A particle in a wavy disc with the harmonics 3 and 6

A hard wall follows (1.5ρ cos t, ρ sin t), with ρ = 1 + 0.1 cos 3t + 0.05 cos 6t. Bound the lowest eigenvalue λ of the continuum −∇² inside.

Bounds, including those on the sums u and v, are rounded outwards (lower ones down, upper ones up). Percentages come from the printed bounds.

The area is 1.509375π, so Faber–Krahn gives λ ≥ 3.831. In polar coordinates, these two sums solve −∇²ψ = k²ψ exactly, for k = 2.03 and 2.11:

u = J₀(2.03r) − 0.15 J₁(2.03r) cos θ + 0.61 J₂(2.03r) cos 2θ + 0.43 J₃(2.03r) cos 3θ − 0.82 J₄(2.03r) cos 4θ + 0.01 J₅(2.03r) cos 5θ + 10 J₆(2.03r) cos 6θ
v = J₀(2.11r) − 0.14 J₁(2.11r) cos θ + 0.56 J₂(2.11r) cos 2θ + 0.36 J₃(2.11r) cos 3θ − 0.72 J₄(2.11r) cos 4θ − 0.42 J₅(2.11r) cos 5θ + 6.9 J₆(2.11r) cos 6θ

Along the part of the wall that symmetry doesn't repeat, with each term rounded to four decimals and left out if that gives zero:

t | r, θ | u on the wall | v on the wall
0° | 1.725, 0.0° | −0.3804 − 0.0205 + 0.2796 + 0.1664 − 0.1678 + 0.0008 + 0.2549 = 0.1330 | −0.3952 − 0.0110 + 0.2456 + 0.1451 − 0.1627 − 0.0393 + 0.2137 = −0.0038
15° | 1.576, 10.1° | −0.3199 − 0.0386 + 0.2767 + 0.1272 − 0.0995 + 0.0004 + 0.0781 = 0.0244 | −0.3497 − 0.0290 + 0.2502 + 0.1126 − 0.0974 − 0.0175 + 0.0659 = −0.0649
30° | 1.322, 21.1° | −0.1355 − 0.0625 + 0.2118 + 0.0488 − 0.0077 − 0.0001 − 0.0370 = 0.0178 | −0.1810 − 0.0540 + 0.1982 + 0.0440 − 0.0077 + 0.0035 − 0.0315 = −0.0285
45° | 1.185, 33.7° | −0.0648 + 0.1013 − 0.0164 + 0.0374 − 0.0002 − 0.0315 = 0.0258 | −0.0482 − 0.0579 + 0.0961 − 0.0150 + 0.0374 + 0.0080 − 0.0270 = −0.0066
60° | 1.088, 49.1° | 0.1052 − 0.0545 − 0.0346 − 0.0593 + 0.0380 + 0.0088 = 0.0036 | 0.0575 − 0.0495 − 0.0331 − 0.0543 + 0.0382 + 0.0023 + 0.0076 = −0.0313
75° | 0.967, 68.1° | 0.2448 − 0.0324 − 0.1518 − 0.0483 − 0.0011 + 0.0001 + 0.0072 = 0.0185 | 0.2002 − 0.0300 − 0.1463 − 0.0445 − 0.0011 − 0.0031 + 0.0062 = −0.0186
90° | 0.950, 90.0° | 0.2653 − 0.2053 − 0.0245 − 0.0098 = 0.0257 | 0.2213 − 0.1982 − 0.0247 − 0.0084 = −0.0100
105° | 1.115, 111.9° | 0.0758 + 0.0306 − 0.1792 + 0.0679 − 0.0018 − 0.0001 + 0.0160 = 0.0092 | 0.0278 + 0.0277 − 0.1710 + 0.0621 − 0.0018 + 0.0059 + 0.0137 = −0.0356
120° | 1.317, 130.9° | −0.1311 + 0.0441 − 0.0407 + 0.0902 + 0.0725 + 0.0001 + 0.0255 = 0.0606 | −0.1767 + 0.0382 − 0.0381 + 0.0815 + 0.0720 − 0.0054 + 0.0218 = −0.0067
135° | 1.365, 146.3° | −0.1729 + 0.0523 + 0.1116 + 0.0221 + 0.0596 + 0.0003 − 0.0688 = 0.0042 | −0.2167 + 0.0446 + 0.1039 + 0.0199 + 0.0591 − 0.0149 − 0.0585 = −0.0626
150° | 1.322, 158.9° | −0.1355 + 0.0625 + 0.2118 − 0.0488 − 0.0077 + 0.0001 − 0.0370 = 0.0454 | −0.1810 + 0.0540 + 0.1982 − 0.0440 − 0.0077 − 0.0035 − 0.0315 = −0.0155
165° | 1.368, 169.9° | −0.1753 + 0.0616 + 0.2724 − 0.0995 − 0.0648 − 0.0002 + 0.0367 = 0.0309 | −0.2190 + 0.0524 + 0.2535 − 0.0896 − 0.0642 + 0.0097 + 0.0312 = −0.0260
180° | 1.425, 180.0° | −0.2216 + 0.0567 + 0.2946 − 0.1246 − 0.0969 − 0.0004 + 0.0938 = 0.0016 | −0.2623 + 0.0471 + 0.2723 − 0.1117 − 0.0957 + 0.0182 + 0.0796 = −0.0525

A fine grid with a bound on the second derivative proves u ≥ 0.0015 and v ≤ −0.0032 on the whole wall. As v(0) = 1, a nodal domain of v lies inside, so λ ≤ 2.11² = 4.4521. If u were negative somewhere inside, that nodal domain would have the level 2.03², and so by Faber–Krahn an area of at least 1.403π. For r ≤ 0.35, |Jₘ(x)| ≤ (x/2)ᵐ/m! gives u ≥ J₀(0.7105) − 0.096 > 0. The remaining area 1.386875π is too small. So u is positive, and by Barta λ ≥ 2.03² = 4.1209. Linear programs for the coefficients, which must leave a margin for the gaps in the grid, give:

highest order | lower | upper | gap/upper | time
0 | 1.94 | 6.62 | 71% | 0.2 s
1 | 2.31 | 6.41 | 64% | 0.4 s
2 | 3.53 | 4.85 | 27% | 0.4 s
4 | 3.95 | 4.54 | 13% | 0.7 s
7 | 4.14 | 4.43 | 6.5% | 0.9 s
11 | 4.247 | 4.310 | 1.5% | 1.3 s
17 | 4.259 | 4.298 | 0.91% | 2.0 s

The best lower bound, 4.259, beats Faber–Krahn by 11%.